A two-dimensional donor with Rashba coupling, in a Zeeman field

In effective atomic units, H = ½p² + 3(σ_xp_y − σ_yp_x) − 0.1σ_z − 1/r, with Pauli matrices σ. Enclose E, the second level with J_z = L_z + σ_z/2 = 1/2, in the 2D continuum.

Bounds, including intermediate ones, are rounded outwards (lower ones down, upper ones up), and each ε up to which W ≥ 0 is proved is rounded down. Gaps and percentages come from the printed numbers.

Without the attraction, H₀ has the lowest band ½p² − √((3p_y)² + (3p_x)² + 0.1²). At its minimum the spin makes an angle with the field whose cosine is 1/90, and the energy is E₀ = −3²/2 − 0.1²/18 ≈ −4.50056.

Giving 0.09p² to the attraction puts its second level in this sector, n = 3/2, at −(2/9)/0.18. Then the band of H₀ − 0.09p² starts at −3²/1.64 − 0.82·0.1²/18 ≥ −5.4883. Together, E ≥ −6.7229.

To prove E ≥ ε, show that H − ε has at most one negative eigenvalue. For a share t of the kinetic energy, write H − ε = [t(p² + λ²)/2 − 1/r] + W. The bracket is diagonal in the Sturmians, which are Coulomb functions with the common exponent λ and ⟨1/r⟩ = 1. Its entries are tλn − 1, with n = radial nodes + |m| + ½, so only the first few are negative. If W ≥ 0, then W ≥ WP(PWP)⁻¹PW for any projector P (Aronszajn), and with P on a few Sturmians that leaves a finite matrix.

Now P takes all Sturmians with n ≤ N. The upper bound is Rayleigh–Ritz's in the same shells, with its own λ, and both are checked in interval arithmetic.
N | functions | λ | t | lower | upper | gap/binding | seconds, given λ
3/2 | 3 | 3.5 | 0.14 | −6.1 | −0.3 | 13 | 0.009
5/2 | 5 | 3.5 | 0.11 | −5.74 | −2.9 | 6.4 | 0.009
9/2 | 9 | 3.5 | 0.074 | −5.34 | −4.33 | 2.3 | 0.009
13/2 | 13 | 3 | 0.068 | −5.16 | −4.72 | 0.99 | 0.009
19/2 | 19 | 3 | 0.055 | −5.017 | −4.889 | 0.29 | 0.009
27/2 | 27 | 3 | 0.049 | −4.958 | −4.9362 | 0.049 | 0.01
39/2 | 39 | 3 | 0.048 | −4.94562 | −4.94455 | 0.0024 | 0.01
55/2 | 55 | 3 | 0.048 | −4.9450431 | −4.9450281 | 3.4e-5 | 0.01
79/2 | 79 | 3 | 0.048 | −4.945035462 | −4.945035442 | 4.5e-8 | 0.01
With E₀ = −8101/1800, the binding energy obeys 0.444479886 ≤ E₀ − E ≤ 0.444479907, and relative gaps use its lower end. The earlier lower bound falls short of the best upper one by 400% (shared kinetic energy).

At N = 55/2 and λ = 3, a small t leaves more Sturmians with tλn < 1, and a large t makes W ≥ 0 fail sooner:
t | 1/(tλ) | W ≥ 0 is proved up to ε = | lower
0.005 | 66.7 | −4.5457 | none found
0.01 | 33.3 | −4.5911 | none found
0.03 | 11.1 | −4.7748 | −4.945070
0.048 | 6.94 | −4.9435 | −4.9450431
0.096 | 3.47 | −5.4104 | −5.411

The best Ritz function's moments (uncertified) are ⟨1/r⟩ ≈ 0.824, ⟨r⟩ ≈ 1.70, ⟨σ_xp_y − σ_yp_x⟩ ≈ −3.02 and ⟨σ_z⟩ ≈ 0.0194. The weights of abs(m) = 0 and 1 are 0.5097 and 0.4903.

Other levels, bounded the same way:
sector | level | lower | upper | level − E ≥ | ≤
J_z = −1/2 | 1 | −8.16677 | −8.16676 | −3.22174 | −3.22172
J_z = 3/2 | 1 | −5.76629 | −5.76628 | −0.82126 | −0.82124
J_z = −3/2 | 1 | −5.75947 | −5.75946 | −0.81444 | −0.81442
J_z = 1/2 | 1 | −8.20857 | −8.20855 | −3.26354 | −3.26351

Varying the Zeeman field:
Zeeman field | E₀ | binding at least | at most
0 | −4.5 | 0.44370 | 0.44371
0.05 | −4.500 | 0.44407 | 0.44408
0.1 | −8101/1800 | 0.44447 | 0.44448
0.2 | −1013/225 | 0.44535 | 0.44536
0.4 | −2029/450 | 0.44740 | 0.44741